Sharing the kinetic energy among the terms of the potential 0.5r + r^(3/2) in two dimensions

In the continuum in two dimensions, H = −∇² + V(r) (ħ = 1, mass ½), with V(r) = 0.5r + r^(3/2). Bound the lowest level E for |m| = 1, |m| = 2 and |m| = 4 by splitting H into two one-term problems. Errors, in brackets, are relative to the kinetic energy.

Bounds are rounded outwards (lower ones down, upper ones up), and the scaled levels ε are rounded down. Errors come from the printed numbers.

Give each term a share x of T = −∇². The lowest level of a sum is at least the sum of the lowest levels, which by scaling are 0.5^(2/3) x^(1/3) ε for 0.5r and x^(3/7) ε for r^(3/2). Each ε is the level for coefficients of unit size. It depends on λ, where the centrifugal term is (λ² − ¼)/r². Validated node counts bound ε from below. The best shares make ⟨T⟩ equal in the pieces' own ground states. Next, λ²/r² can have its own shares y, so that a piece's kinetic part is proportional to x(−d²/dr² − 1/(4r²)) + yλ²/r², and its own λ is λ√(y/x). The best y make the pieces agree on ⟨1/r²⟩ too. Moments are uncertified, as is a piece's slack, which is its energy in the true state minus its lowest level. Errors are measured from the middle of the true level's interval.

For |m| = 1, λ = 1, and the true level has 4.233715 < E < 4.233716, ⟨T⟩ ≈ 1.71 and ⟨1/r²⟩ ≈ 0.887. With ε = 2.87209 and 3.49335, equal shares give 1.436 + 2.596, or E ≥ 4.03 (12%), and ⟨T⟩ ≈ 0.957 and 2.22. Shares 0.209 and 0.791 give 1.073726 + 3.159392, or E ≥ 4.23311 (0.035%), with ⟨T⟩ ≈ 1.71 and 1.71, and ⟨1/r²⟩ ≈ 0.911 and 0.880. With both kinds of share:
term | x | y | own λ | ε | level | ⟨1/r²⟩
0.5r | 0.2 | 0.22 | 1.0488 | 2.92157 | 1.076316 | 0.887
r^(3/2) | 0.8 | 0.78 | 0.98742 | 3.47396 | 3.157126 | 0.887
This sums to E ≥ 4.23344 (0.016%), so y removes 55% of the error. The radial function r exp(−½(r/b)²) has ⟨H⟩ ≈ 2/b² + 0.66467b + 1.60836b^(3/2). At b = 1.08 that is 1.71468 + 0.71784 + 1.80517, so E ≤ 4.2377 (0.23%). The radial function r exp(−½(r/b)^1.9) has ⟨H⟩ ≈ 1.807005/b² + 0.697825b + 1.7336518b^(3/2). At b = 1.03 that is 1.703276 + 0.718760 + 1.812248, so E ≤ 4.23429 (0.034%).

For |m| = 2, λ = 2, and the true level has 5.939242 < E < 5.939243, ⟨T⟩ ≈ 2.41 and ⟨1/r²⟩ ≈ 0.412. With ε = 3.8175 and 4.98674, equal shares give 1.909 + 3.705, or E ≥ 5.61 (14%), and ⟨T⟩ ≈ 1.27 and 3.18. Shares 0.191 and 0.809 give 1.384959 + 4.553718, or E ≥ 5.93867 (0.024%), with ⟨T⟩ ≈ 2.42 and 2.41, and ⟨1/r²⟩ ≈ 0.420 and 0.410. With both kinds of share:
term | x | y | own λ | ε | level | ⟨1/r²⟩
0.5r | 0.18 | 0.198 | 2.0976 | 3.90342 | 1.388405 | 0.412
r^(3/2) | 0.82 | 0.802 | 1.9779 | 4.95464 | 4.550668 | 0.412
This sums to E ≥ 5.93907 (0.0072%), so y removes 70% of the error. The radial function r² exp(−½(r/b)^1.9) has ⟨H⟩ ≈ 2.662533/b² + 0.8806106b + 2.416616b^(3/2). At b = 1.05 that is 2.414996 + 0.924641 + 2.600109, so E ≤ 5.93975 (0.021%).

For |m| = 4, λ = 4, and the true level has 9.0782148 < E < 9.0782149, ⟨T⟩ ≈ 3.71 and ⟨1/r²⟩ ≈ 0.188. With ε = 5.42902 and 7.78024, equal shares give 2.715 + 5.781, or E ≥ 8.49 (16%), and ⟨T⟩ ≈ 1.81 and 4.95. Shares 0.17 and 0.83 give 1.894601 + 7.183104, or E ≥ 9.07770 (0.014%), with ⟨T⟩ ≈ 3.71 and 3.71, and ⟨1/r²⟩ ≈ 0.191 and 0.188. With both kinds of share:
term | x | y | own λ | ε | level | ⟨1/r²⟩
0.5r | 0.15 | 0.174 | 4.3081 | 5.6556 | 1.8930225 | 0.189
r^(3/2) | 0.85 | 0.826 | 3.9431 | 7.70339 | 7.1851006 | 0.188
This sums to E ≥ 9.078123 (0.0025%), so y removes 82% of the error. The radial function r⁴ exp(−½(r/b)^1.9) has ⟨H⟩ ≈ 4.332462/b² + 1.170361b + 3.6532518b^(3/2). At b = 1.08 that is 3.714388 + 1.263990 + 4.100296, so E ≤ 9.07868 (0.013%).